Closed-form bounds for a benzenoid C₃₃H₁₉ radical of eight rings in the Hubbard model

The molecule is C₃₃H₁₉, with the SMILES [CH]1c2ccccc2-c2cc3ccccc3c3c2c1cc1c2ccccc2c2ccccc2c13. Its 33 carbons, numbered in that order, have one π orbital each, and the 40 bonds are 1–2–…–33, 1–18, 2–7, 8–17, 10–15, 16–33, 20–33, 21–26 and 27–32. The Hamiltonian is H = −t Σ hᵢⱼ + U Σ nᵢ↑nᵢ↓, where hᵢⱼ = Σσ (c†ᵢσ cⱼσ + h.c.) hops along a bond. Here t = 1 and U = 4, so energies are in units of t.

We bracket E₀, the lowest energy of this finite lattice model with 33 π electrons, from the bond graph and its spectrum. Working figures are rounded, while bounds come from interval arithmetic.

Bounds are rounded outwards (lower ones down, upper ones up), and working figures to the nearest. Gaps and percentages come from the printed bounds.

The graph is bipartite, with the 17 atoms 1, 3, 5, 7, 9, 11, 13, 15, 17, 19, 21, 23, 25, 27, 29, 31 and 33 on one sublattice and 16 on the other, so by Lieb's theorem the ground state has spin 1/2. Its adjacency matrix A has one zero eigenvalue, and the others are ±x, where y = x² solves y¹⁶ − 40y¹⁵ + 719y¹⁴ − … + 8591 = 0. So x = 2.652231, 2.418607, 2.197267, 1.973856, 1.947806, 1.644435, 1.534084, 1.365222, 1.307624, 1.169247, 1.163823, 1.066422, 0.826768, 0.761426, 0.704332 and 0.590252. Dropping the repulsion gives E₀ ≥ −2Σx ≥ −46.647.

At half filling the repulsion equals 2Σ(nᵢ − 1)². Shared equally among each atom's bonds, it leaves 40 dimers, whose lowest states are singlets at w/2 − √(w²/4 + 4), with w the mean of 4/degree over the two ends.

degrees | bonds | w | energy ≥
2 and 2 | 12 | 2 | −1.2361
2 and 3 | 14 | 5/3 | −1.3334
3 and 3 | 14 | 4/3 | −1.4416

These add up to −53.6832, worse than dropping the repulsion. Give each atom all of its repulsion and half of each hop. Its d neighbours act as one orbital with hopping √d/2, so that star's lowest energy is 1 − √(1 + d). With 19 of degree 2 and 14 of degree 3, E₀ ≥ −19×0.7321 − 14×1.0000 = −27.9099.

Langer and Mattis's bound splits H − 33 by spin, into two copies of Tσ + Σsᵢ(nᵢσ − ½), where Tσ is one spin's hopping and sᵢ = 2nᵢ,−σ − 1 = ±1 is conserved. With s the diagonal matrix of those signs, each is at least −½tr√(A² + 1 − (As + sA)). Changing sign on one sublattice reverses only the last term, so by concavity it can be dropped:
E₀ ≥ 33 − tr√(A² + 1) ≈ 33 − 2(2.83449 + 2.61719 + 2.41412 + 2.21271 + 2.18951 + 1.92462 + 1.83123 + 1.69229 + 1.64617 + 1.53855 + 1.53443 + 1.46194 + 1.29752 + 1.25689 + 1.22314 + 1.16121) − 1 = −25.67202, and the certified bound is E₀ ≥ −25.673.

For upper bounds, let the two spins fill the negative levels of −A with opposite staggered potentials ±Δ. At Δ = 1.5, with ω = √(x² + Δ²), each eigenvalue ±x contributes −x²/ω to the hopping energy and Δ/ω to the total staggered moment.

x | eigenvalues | ω | x²/ω | Δ/ω
2.652231 | 2 | 3.0470 | 2.3086 | 0.4923
2.418607 | 2 | 2.8460 | 2.0554 | 0.5271
2.197267 | 2 | 2.6604 | 1.8148 | 0.5638
1.973856 | 2 | 2.4791 | 1.5716 | 0.6051
1.947806 | 2 | 2.4584 | 1.5433 | 0.6102
1.644435 | 2 | 2.2258 | 1.2149 | 0.6739
1.534084 | 2 | 2.1456 | 1.0969 | 0.6991
1.365222 | 2 | 2.0283 | 0.9189 | 0.7395
1.307624 | 2 | 1.9899 | 0.8593 | 0.7538
1.169247 | 2 | 1.9019 | 0.7188 | 0.7887
1.163823 | 2 | 1.8985 | 0.7134 | 0.7901
1.066422 | 2 | 1.8404 | 0.6179 | 0.8150
0.826768 | 2 | 1.7128 | 0.3991 | 0.8758
0.761426 | 2 | 1.6822 | 0.3446 | 0.8917
0.704332 | 2 | 1.6571 | 0.2994 | 0.9052
0.590252 | 2 | 1.6120 | 0.2161 | 0.9305
0.000000 | 1 | 1.5000 | 0.0000 | 1.0000

The hopping energy is −33.3860, and the moment per atom is m = 0.73708. Each atom's double occupancy is (1 − mᵢ²)/4, and uneven moments only lower the total, so this spin-density wave's repulsion is at most 33(1 − m²) ≈ 15.0715, and E₀ ≤ −18.314. A self-consistent unrestricted determinant reaches −18.365, with |n↑ − n↓| = 0.78 (1), 0.77 (3, 9, 11, 19), 0.76 (4, 5, 6, 12, 13, 14, 22, 23, 24, 25, 28, 29, 30, 31), 0.68 (7, 8, 15, 16, 20, 21, 26, 27, 33) and 0.67 (2, 10, 17, 18, 32) on the atoms in brackets.

A product of singlets puts the six-electron ground state on the hexagons {2, 3, 4, 5, 6, 7}, {10, 11, 12, 13, 14, 15}, {16, 17, 18, 19, 20, 33}, {21, 22, 23, 24, 25, 26} and {27, 28, 29, 30, 31, 32} (at most −3.6687 each) and the two-electron one on 8–9 (2 − √8 = −0.8284), and leaves one electron on atom 1. The other nine bonds average to zero, so E₀ ≤ −19.171.

With the product of singlets, −25.673 ≤ E₀ ≤ −19.171, a gap of 34% of that state's binding energy from separate atoms. Redoing the closed-form constructions at other U gives:

U | E₀ ≥ | ≤ spin-density wave | ≤ product of singlets | gap to the best of these
0.5 | −42.854 | −42.525 | −38.141 | 0.77%
1 | −39.465 | −38.404 | −34.567 | 2.8%
2 | −33.773 | −30.216 | −28.283 | 12%
8 | −16.723 | −9.759 | −10.712 | 56%
16 | −9.451 | −4.968 | −5.547 | 70%